Ground-state phase diagram of the 3-state Potts model on the square lattice

The infinite square lattice consists of the integer points (x, y), with metric R² = x² + y². Each site has one of 3 colours s, and H = Σ J δ(sᵢ, sⱼ), counting each pair once, with couplings labelled by symmetry class.

class | R² | example | pairs per site
1 | 1 | (0,0) to (1,0) | 2
2 | 2 | (0,0) to (1,1) | 2
3 | 4 | (0,0) to (2,0) | 2

Bound the ground-state energy per site, E₀, for all real J₁, J₂ and J₃.

With spatial averages P = ⟨δ(sᵢ, sⱼ)⟩, the energy per site is E = 2J₁P₁ + 2J₂P₂ + 2J₃P₃. An inequality that holds in every state of a small cluster can be averaged over all the cluster's symmetry images. That makes it a linear constraint on these moments in any configuration, periodic or not. Below, a, b, c, … are the values on a cluster's sites, in order, and brackets give the classes of their pairs.

On the straight row a (0,0), b (1,0), c (2,0) [ab, bc in class 1; ac in 3], weights 1, −1, 1 give ⟨Σ N²⟩ = 3 − 4P₁ + 2P₃ ≥ 1, or L₁ = 1 − 2P₁ + P₃ ≥ 0. Here N is the total weight of the sites of one colour, and 3 integers with a given sum have the least Σ N² when as equal as possible.
On the right triangle a (0,0), b (1,0), c (0,1) [ab, ac in 1; bc in 2], weights −1, 1, 1 give ⟨Σ N²⟩ = 3 − 4P₁ + 2P₂ ≥ 1, or L₂ = 1 − 2P₁ + P₂ ≥ 0.
On (0,0), (2,0), (1,1) [ac, bc in 2; ab in 3], weights 1, 1, −1 give ⟨Σ N²⟩ = 3 − 4P₂ + 2P₃ ≥ 1, or L₃ = 1 − 2P₂ + P₃ ≥ 0.
On the square a (0,−1), b (−1,0), c (1,0), d (0,1) [ab, ac, bd, cd in 2; ad, bc in 3], unit weights give ⟨Σ N²⟩ = 4 + 8P₂ + 4P₃ ≥ 4+1+1, or L₄ = −1 + 4P₂ + 2P₃ ≥ 0.
On the square a (0,0), b (1,0), c (0,1), d (1,1) [ab, ac, bd, cd in 1; ad, bc in 2], unit weights give ⟨Σ N²⟩ = 4 + 8P₁ + 4P₂ ≥ 4+1+1, or L₅ = −1 + 4P₁ + 2P₂ ≥ 0.
On the centred square a (0,−1), b (−1,0), c (0,0), d (1,0), e (0,1) [ac, bc, cd, ce in 1; ab, ad, be, de in 2; ae, bd in 3], unit weights give ⟨Σ N²⟩ = 5 + 8P₁ + 8P₂ + 4P₃ ≥ 4+4+1, or L₆ = −1 + 2P₁ + 2P₂ + P₃ ≥ 0.
On the sites of L₆, weights 1, 1, −2, 1, 1 give ⟨Σ N²⟩ = 8 − 16P₁ + 8P₂ + 4P₃ ≥ 1+1, or L₇ = 3 − 8P₁ + 4P₂ + 2P₃ ≥ 0.

These, with the obvious P₁ ≥ 0, P₂ ≥ 0, P₃ ≥ 0 and 1 − P₃ ≥ 0, enclose a polytope with 12 vertices. As E is linear, its least value at a vertex bounds E₀ from below.

vertex | k with Lₖ = 0 | P₁ | P₂ | P₃ | E
I | 1, 2, 3 | 1 | 1 | 1 | 2J₁ + 2J₂ + 2J₃
II | 2 | 1/2 | 0 | 1 | J₁ + 2J₃
III | 3 | 0 | 1 | 1 | 2J₂ + 2J₃
IV | 2, 4, 7 | 1/2 | 0 | 1/2 | J₁ + J₃
V | 3, 5, 6 | 0 | 1/2 | 0 | J₂
VI | 1, 2, 7 | 3/4 | 1/2 | 1/2 | (3J₁ + 2J₂ + 2J₃)/2
VII | 1, 3 | 1/2 | 1/2 | 0 | J₁ + J₂
VIII | 5 | 1/4 | 0 | 1 | (J₁ + 4J₃)/2
IX | 5 | 0 | 1/2 | 1 | J₂ + 2J₃
X | 4, 6 | 1/4 | 1/4 | 0 | (J₁ + J₂)/2
XI | 4, 5, 6 | 1/4 | 0 | 1/2 | (J₁ + 2J₃)/2
XII | 1, 4, 7 | 1/2 | 1/4 | 0 | (2J₁ + J₂)/2

Periodic structures realize these:
I: colour 1 everywhere.
II: colour 1 where y ≡ 0 mod 2; otherwise colour 2 (2-site cell).
III: colour 1 where x + y ≡ 0 mod 2; otherwise colour 2 (2-site √2×√2 cell).
IV: colour 1 where y ≡ 0 mod 3; colour 2 for 1; otherwise colour 3 (3-site cell).
V: colour 1 where x − y ≡ 0 mod 3; colour 2 for 2; otherwise colour 3 (3-site cell).
VI: colour 1 where y ≡ 0, 1 mod 4; otherwise colour 2 (4-site cell).
VII: colour 1 where x − y ≡ 0, 1 mod 4; otherwise colour 2 (4-site cell).
VIII: colour 1 at (0,0); colour 2 at (1,0); otherwise colour 3, with periods (2,0), (0,2) (4-site 2×2 cell).
IX: colour 1 at (0,0); colour 2 at (1,1); otherwise colour 3, with periods (2,0), (0,2) (4-site 2×2 cell).
X: colour 1 where 2x − y ≡ 0, 1 mod 6; colour 2 for 4, 5; otherwise colour 3 (6-site cell).
XI: colour 1 where 3x + y ≡ 0, 1 mod 6; colour 2 for 2, 3; otherwise colour 3 (6-site cell).
XII: colour 1 where 3x + 2y ≡ 0, 1, 3, 10 mod 12; colour 2 for 6, 8, 9, 11; otherwise colour 3 (12-site cell).

As all 12 are realized, the bound is always exact. A realized vertex is a ground state wherever no adjacent vertex (in brackets) is lower, for example:
VI: J₁ + 2J₂ + 2J₃ ≥ 0 (I), J₁ + 2J₂ ≤ 0 (IV), J₁ + J₂ + 2J₃ ≤ 0 (XII).
VII: J₁ + J₂ + 2J₃ ≥ 0 (I), J₁ ≤ 0 (V), J₂ ≤ 0 (XII).
VIII: J₁ ≥ 0 (II), 2J₂ ≥ J₁ (IX), J₃ ≤ 0 (XI).
IX: J₂ ≥ 0 (III), J₃ ≤ 0 (V), J₁ ≥ 2J₂ (VIII).
X: J₂ ≥ J₁ (V), 2J₃ ≥ J₂ (XI), J₁ ≥ 0 (XII).
XI: J₁ ≥ 0 (IV), 2J₂ ≥ J₁ + 2J₃ (V), J₃ ≥ 0 (VIII), J₂ ≥ 2J₃ (X).
XII: 2J₃ ≥ J₂ (IV), J₁ + J₂ + 2J₃ ≥ 0 (VI), J₂ ≥ 0 (VII), J₁ ≤ 0 (X).

The last table starts from the box in which each moment has its own range, and admits the Lₖ by cluster size. It counts the region's vertices and those that a structure realizes. The searches whose results were kept took 0.2 s.

inequalities | vertices | realized | relative volume
none | 8 | 2 | 2.43
up to 3 sites | 8 | 5 | 1.22
up to 4 sites | 12 | 10 | 1.01
up to 5 sites | 12 | 12 | 1.00